Young-diagram inequalities for an SU(4) strip with three sites, one triangle and one pendant site per cell

For each n ∈ ℤ, the sites aₙ, bₙ and cₙ have four states (colours), P swaps two sites, and

H = Σₙ [−P(aₙ, bₙ) + 2 [P(aₙ, cₙ) + P(cₙ, aₙ₊₁)] − P(aₙ, aₙ₊₁)].

Bound the ground-state energy per cell, e, in exact rationals.

Bounds and percentage ranges are rounded outwards (lower ends down, upper ends up), but values after ≈ are rounded to the nearest. The gap and percentages come from the printed bounds.

Averaged over n, let x = ⟨P(aₙ, bₙ)⟩, y = ⟨P(aₙ, cₙ) + P(cₙ, aₙ₊₁)⟩/2 and z = ⟨P(aₙ, aₙ₊₁)⟩, so that e = −x + 4y − z. A block here is two groups of sites, with one coupling inside each and one between them. The sum P(A) of all swaps in a group equals Σ(column − row) over the boxes of its Young diagram, which has at most four rows and is written by row lengths. The swaps across are P(A; B) = P(A ∪ B) − P(A) − P(B), and α⊗β → γ gives the diagrams of A, B and A ∪ B. A block's lowest level, averaged over its images under the lattice's symmetries, is a linear inequality on the means, and a linear program combines these.

Single bonds give x ≤ 1, y ≥ −1 and z ≤ 1, so e ≥ −1 − 4 − 1 = −6.

Blocks of three sites:
- 2P(a₁, a₂; c₁) − P(a₁, a₂) is least for [11]⊗[1] → [111], at 2(−3 + 1) − (−1) = −3, tied with [2]⊗[1] → [21], so 4y − z ≥ −3 (the last optimum had −5).
Then e = −x + (4y − z) ≥ −1 − 3 = −4. An optimal point is x = 1, y = −1, z = −1. Such blocks of four, five or six gain nothing in x, y and z alone.

All two-group blocks of up to six among seven consecutive sites (ordered a₁, b₁, c₁, a₂, …), with 13 unknowns, stay at −4.

From above, take products of antisymmetrized blocks. A swap is −1 inside one, and between blocks its mean is the chance of equal colours. Periods of 1, 2, 3 and 4 cells were searched.
- Single sites, repeated every cell: give colour 1 to a₁, b₁ and colour 2 to c₁. Then x = 1, y = 0 and z = 1, so e ≤ −2.
- Pairs, repeated every two cells: antisymmetrize c₁a₂ in colours {1, 2} and c₂a₃ in colours {3, 4}; give colour 1 to b₂ and colour 3 to b₁. Then x = 1/2, y = (−2×1 + 2×0)/4 = −1/2 and z = 0, so e ≤ −5/2 = −2.5.
- Up to four sites, repeated every two cells: antisymmetrize c₁a₂c₂ in colours {1, 2, 3}; give colour 1 to b₂ and colour 4 to a₁, b₁. Then x = (1 + 1/3)/2 = 2/3, y = (−2×1 + 2×0)/4 = −1/2 and z = 0, so e ≤ −8/3 ≈ −2.6667.

Numerically, weighted clusters of 8 sites certify e ≥ −3.794 (2 s for the best cluster tried), and a matrix-product state of bond dimension 32 certifies e ≤ −3.711 (8 s). The gap between the rational bounds −4 and −8/3 is 1.33, about 32% of the best upper bound's depth below the infinite-temperature energy of 0.5. By the numerical bounds, the rational lower bound's own error is 15 to 22% of that gap.

The matrix-product state has x = 0.8147, y = −0.5366 and z = 0.7505 (uncertified). Its excess over −4, which includes its own error, is the sum of each inequality's slack times its multiplier:

inequality | slack | multiplier | product
x ≤ 1 | 0.1853 | 1 | 0.1853
4y − z ≥ −3 | 0.1031 | 1 | 0.1031

These products, from the rounded means, add up to 0.2884.

With coupling J on the x and z bonds, e = Jx + 4y + Jz. Other blocks then matter too:
- P(a₁, c₁, c₂, a₃; a₂) is least for [211]⊗[1] → [2111], at −5 + 2 = −3, so y + z ≥ −3/2.

J | optimal x, y, z | e ≥
−8 to −1 | 1, −1/2, 1 | −2 + 2J
−1 to 0 | 1, −9/10, −3/5 | −18/5 + (2/5)J